Ising network of seven spins with a mode that stretches three bonds

With Pauli matrices X, Y, Z, and no cut-off on the quanta, whose energy is the unit,
H = h + a†a + gV(a + a†), g = 0.6,
h = X₁ + X₂ + X₃ + X₄ + X₅ + X₆ + X₇ − 0.5(Z₁Z₂ + Z₁Z₇ + Z₂Z₃ + Z₃Z₄ + Z₃Z₇ + Z₄Z₅ + Z₄Z₆ + Z₅Z₆),
V = Z₁Z₇ + Z₃Z₄ + Z₅Z₆.
Enclose the lowest energy E.

Bounds are rounded outwards (lower ones down, upper ones up). Gaps come from the printed numbers.

h has the lowest level −7.578. With |A|² = A†A, dropping |a + gV|² leaves h − 0.36V² ≥ −9.286, where
V² = 3 + 2(Z₁Z₃Z₄Z₇ + Z₁Z₅Z₆Z₇ + Z₃Z₄Z₅Z₆).
The bound ignores the commutators
C = [h, V] = −2i(Y₁Z₇ + Z₁Y₇ + Y₃Z₄ + Z₃Y₄ + Y₅Z₆ + Z₅Y₆),
D = [V, C] = −4(X₁ + X₃ + X₄ + X₅ + X₆ + X₇),
C†C = 24 + 8(X₁X₇ + X₃X₄ + X₅X₆) + 8(Y₁Y₃Z₄Z₇ + Y₁Z₃Y₄Z₇ + Z₁Y₃Z₄Y₇ + Z₁Z₃Y₄Y₇ + Y₁Y₅Z₆Z₇ + Y₁Z₅Y₆Z₇ + Z₁Y₅Z₆Y₇ + Z₁Z₅Y₆Y₇ + Y₃Z₄Y₅Z₆ + Y₃Z₄Z₅Y₆ + Z₃Y₄Y₅Z₆ + Z₃Y₄Z₅Y₆).

Eigenstates have ⟨[H, Va]⟩ = ⟨(C − V)a − gV²⟩ = 0. Adding cg times this and its adjoint turns the square into |a + g(1 − c)V − gcC|², and leaves h − g²[(1 + c²)V² − c(1 − c)D + c²C†C]. Its lowest level, a lower bound on E for any c, is at least −9.133 at c = 0.03, −9.054 at 0.05, −8.942 at 0.1, −8.952 at 0.15 and −9.099 at 0.2 (near the best of eleven values tried, 70 ms in all). For c = 0.1 the operator is
h − 0.3636V² + 0.0324D − 0.0036C†C = −1.1772 + 0.8704(X₁ + X₃ + X₄ + X₅ + X₆ + X₇) + X₂ − 0.5(Z₁Z₂ + Z₁Z₇ + Z₂Z₃ + Z₃Z₄ + Z₃Z₇ + Z₄Z₅ + Z₄Z₆ + Z₅Z₆) − 0.0288(X₁X₇ + X₃X₄ + X₅X₆) − 0.0288(Y₁Y₃Z₄Z₇ + Y₁Z₃Y₄Z₇ + Z₁Y₃Z₄Y₇ + Z₁Z₃Y₄Y₇ + Y₁Y₅Z₆Z₇ + Y₁Z₅Y₆Z₇ + Z₁Y₅Z₆Y₇ + Z₁Z₅Y₆Y₇ + Y₃Z₄Y₅Z₆ + Y₃Z₄Z₅Y₆ + Z₃Y₄Y₅Z₆ + Z₃Y₄Z₅Y₆) − 0.7272(Z₁Z₃Z₄Z₇ + Z₁Z₅Z₆Z₇ + Z₃Z₄Z₅Z₆).

The adiabatic bound works with the coordinate q = (a + a†)/2 instead. The zero-point energy of an oscillator of frequency κ gives a†a ≥ (1 − κ²)q² − (1 − κ)/2, and what is left can be minimized at each q. The lowest level of h + 1.2qV is concave in q, so it lies above its chords, and its slope is at most 3.6 in size. At q = −2.4, −2, …, 2.4 it is at least −13.901, −12.592, −11.33, −10.141, −9.069, −8.186, −7.578, −7.317, −7.424, −7.87, −8.586, −9.501, −10.556. With κ = 0.1 the worst piece is −6.574 + 2.9725q + 0.99q² − 0.45, at q ≈ −1.501, so E ≥ −9.256. A finer and wider grid gives −9.248 at κ = 0.1, and a coherent state at q = −1.5 gives E ≤ −8.773.

Ritz gives −8.046 with 1 quantum, −8.351 with 2, −8.683 with 4 and −8.8293 with 8. From below, E ≥ x if every 128×128 pivot Fₙ = h + n − x − (n + 1)g²VFₙ₊₁⁻¹V is positive, where a completed square shows Fₙ ≥ n/2 for large n. With that and Ritz at 27 quanta, E is in [−8.8341851, −8.8341850] (0.8 s). Relative to the shift from h's level (≈ 1.26) the gaps are 36% (square), 8.6% (commutator) and 33% (adiabatic).

uncertified means | h | V² | D | C†C
lowest level at c = 0 | −7.12 | 6.01 | 16.28 | 31.71
at c = 0.1 | −6.81 | 6.73 | 13.37 | 32.30
Ritz state, with ⟨a†a⟩ ≈ 2.2 | −6.55 | 7.06 | 11.68 | 36.56

As g varies, with the lower bounds on the left:
g | square | commutator (c) | adiabatic (κ) | E | coherent state
0.15 | −7.661 | −7.623 (0.15) | −7.742 (0.82) | [−7.612, −7.611] | −7.598
0.3 | −7.925 | −7.780 (0.15) | −7.979 (0.55) | [−7.735, −7.734] | −7.682
0.45 | −8.430 | −8.139 (0.15) | −8.386 (0.25) | [−8.050, −8.049] | −7.960
0.6 | −9.286 | −8.942 (0.1) | −9.248 (0.1) | [−8.835, −8.834] | −8.773
0.9 | −12.534 | −12.335 (0.05) | −12.749 (0.05) | [−12.272, −12.271] | −12.255
1.2 | −17.856 | −17.742 (0.05) | −18.199 (0) | [−17.705, −17.704] | −17.695